Lower bounds from smaller clusters, for an exciton on a neutral donor with hole mass 5 and electron mass 1

Four point charges move in continuous three-dimensional space, with H = Σ pᵢ²/2mᵢ + Σᵢ<ⱼ qᵢqⱼ/rᵢⱼ and ħ = 1. Particles 1 to 4 have charges +1, +1, −1, −1 and masses ∞, 5, 1, 1. E is the bottom of the spectrum, with identical particles symmetric in space. Labels such as 13 name groups of particles. Bound E by splitting H.

Bounds are rounded outwards (lower ones down, upper ones up). Gaps, and percentages of them, come from the printed numbers.

If H is split into pieces, E is at least the sum of their ground energies. An attraction −g/r with kinetic energy νk²/2, where the momentum k is conjugate to the separation, has the ground energy −g²/(2ν). An isolated pair has ν = 1/mᵢ + 1/mⱼ:
attracting pairs | g | ν | energy alone
13, 14 | 1 | 1 | −0.5
23, 24 | 1 | 1.2 | −5/12

Drop the repulsions (12, 34) and divide each particle's kinetic energy equally among its attractions. Rounded down, the pairs get ν₁₃ = ν₁₄ = 0.5; ν₂₃ = ν₂₄ = 0.6, so E ≥ −½[2 × 1/0.5 + 2 × 1/0.6] ≥ −3.6667. Better, particle 2 gives 0.5 to 23 and 0.5 to 24; 3 gives 0.55 to 13 and 0.45 to 23; 4 gives 0.55 to 14 and 0.45 to 24. Then ν₁₃ = ν₁₄ = ν₂₃ = ν₂₄ = 0.55, and E ≥ −½[4 × 1/0.55] ≥ −3.6364.

Any combination Σcₙpₙ with cⱼ − cᵢ = 1 (and c₁ = 0) is conjugate to the separation of i and j. A semidefinite program picks
k₁₃ = 0.191p₂ + p₃ + 0.073p₄, ν₁₃ = 0.659
k₁₄ = 0.191p₂ + 0.073p₃ + p₄, ν₁₄ = 0.659
k₂₃ = −0.324p₂ + 0.676p₃ − 0.099p₄, ν₂₃ = 0.721
k₂₄ = −0.324p₂ − 0.099p₃ + 0.676p₄, ν₂₄ = 0.721
To three decimals, Σνk² is 0.199p₂² + 0.999p₃² + 0.999p₄² + 0.001p₂·p₃ + 0.001p₂·p₄ − 0.001p₃·p₄, and twice the kinetic energy is 0.2p₂² + p₃² + p₄². Unrounded, the latter minus the former is positive semidefinite. So E ≥ −½[2 × 1/0.659 + 2 × 1/0.721] ≥ −2.9045.

A triple can also keep part of a repulsion. Each takes a positive part of the kinetic form, which fixes its three ν (rounded here, with their shares of the isolated values; the rest of each is spent in triples that lack that pair). Its energy is at least inf (hφ)/φ for its Hamiltonian h and any φ > 0 (Barta). Here log φ is a polynomial of 255 terms in compactified distances, and Bernstein expansions verify the infimum. With optimized shares:
134: potential −0.47/r₁₃ − 0.47/r₁₄ + 0.51/r₃₄, with ν₁₃ = 0.3450 (35%), ν₁₄ = 0.3450 (35%), ν₃₄ = 0.4799 (24%). Its pair 13 alone would have −0.3201, and the triple is above −0.32351.
234: potential −0.43/r₂₃ − 0.43/r₂₄ + 0.49/r₃₄, with ν₂₃ = 0.3637 (30%), ν₂₄ = 0.3637 (30%), ν₃₄ = 0.0758 (3.8%). Its pair 23 alone would have −0.2542, and the triple is above −0.25644.
123 (and likewise 124): potential −0.53/r₁₃ − 0.57/r₂₃ + 0.5/r₁₂, with ν₁₃ = 0.5757 (58%), ν₂₃ = 0.6506 (54%), ν₁₂ = 0.0089 (4.5%). Its pair 23 alone would have −0.2497, and the triple is above −0.31294.
So E ≥ −0.32351 − 0.25644 − 2 × 0.31294 ≥ −1.2059.

Alternatively, keep all six forces. At each distance R of its nuclei, a hydrogen molecule's electrons lie above the clamped curve W(R), which includes 1/R and is bounded below separately. Let −ε(s) be the resulting lower bound on the nuclear motion sk²/2 + W, so that ε(0) = 1.1746. Let 3 and 4 play the molecule's electrons, with an inverse mass of at least a = 1, and keep only the relative motion of 1 and 2, whose inverse masses, rounded down, add up to ν = 0.2. Scaling gives s = ν/a ≥ 0.2, and E ≥ −ε/a = −1.0610/1 ≥ −1.0610.

From above, 200 correlated Gaussians give E ≤ −0.9914, in ball arithmetic. Relative to that energy:
pieces | E ≥ | gap | seconds
pairs, equal shares | −3.6667 | 270% | –
pairs, tuned shares | −3.6364 | 267% | –
pairs, mixed momenta | −2.9045 | 193% | 0.02
triples | −1.2059 | 22% | 56
one hydrogen molecule | −1.0610 | 7.0% | –
Thus −1.0610 ≤ E ≤ −0.9914, from the row for one hydrogen molecule. Triples close 89% of the gap that pairs leave.

The rest is uncertified. The triples' own trial energies add up to −1.1982, so up to about 3.6% of their gap comes from bounding them, and the rest from the splitting. With the repulsions dropped, the best triples would give about −2.77. In the Gaussian state the repulsion is 0.520 (12) and 0.467 (34), or 52% of the pairs' gap of 1.9131. Each triple's mean in that state exceeds its bound. The last column is the loss, relative to |E|, of the best splitting without that triple and its copies.
triple | mean | excess, over all copies | loss without it
134 | −0.24837 | 0.07514 | 19%
234 | −0.17469 | 0.08175 | 17%
123 (×2) | −0.28421 | 0.05746 | 86%

The relaxations' optimal ⟨1/r⟩, beside the Gaussian state's:
pairs | coupling | pairs' optimum | triples' optimum | Gaussians
12 | +1 | dropped | 0.47 | 0.520
13, 14 | −1 | 1.52 | 0.82 | 0.797
23, 24 | −1 | 1.39 | 0.74 | 0.688
34 | +1 | dropped | 0.26 | 0.467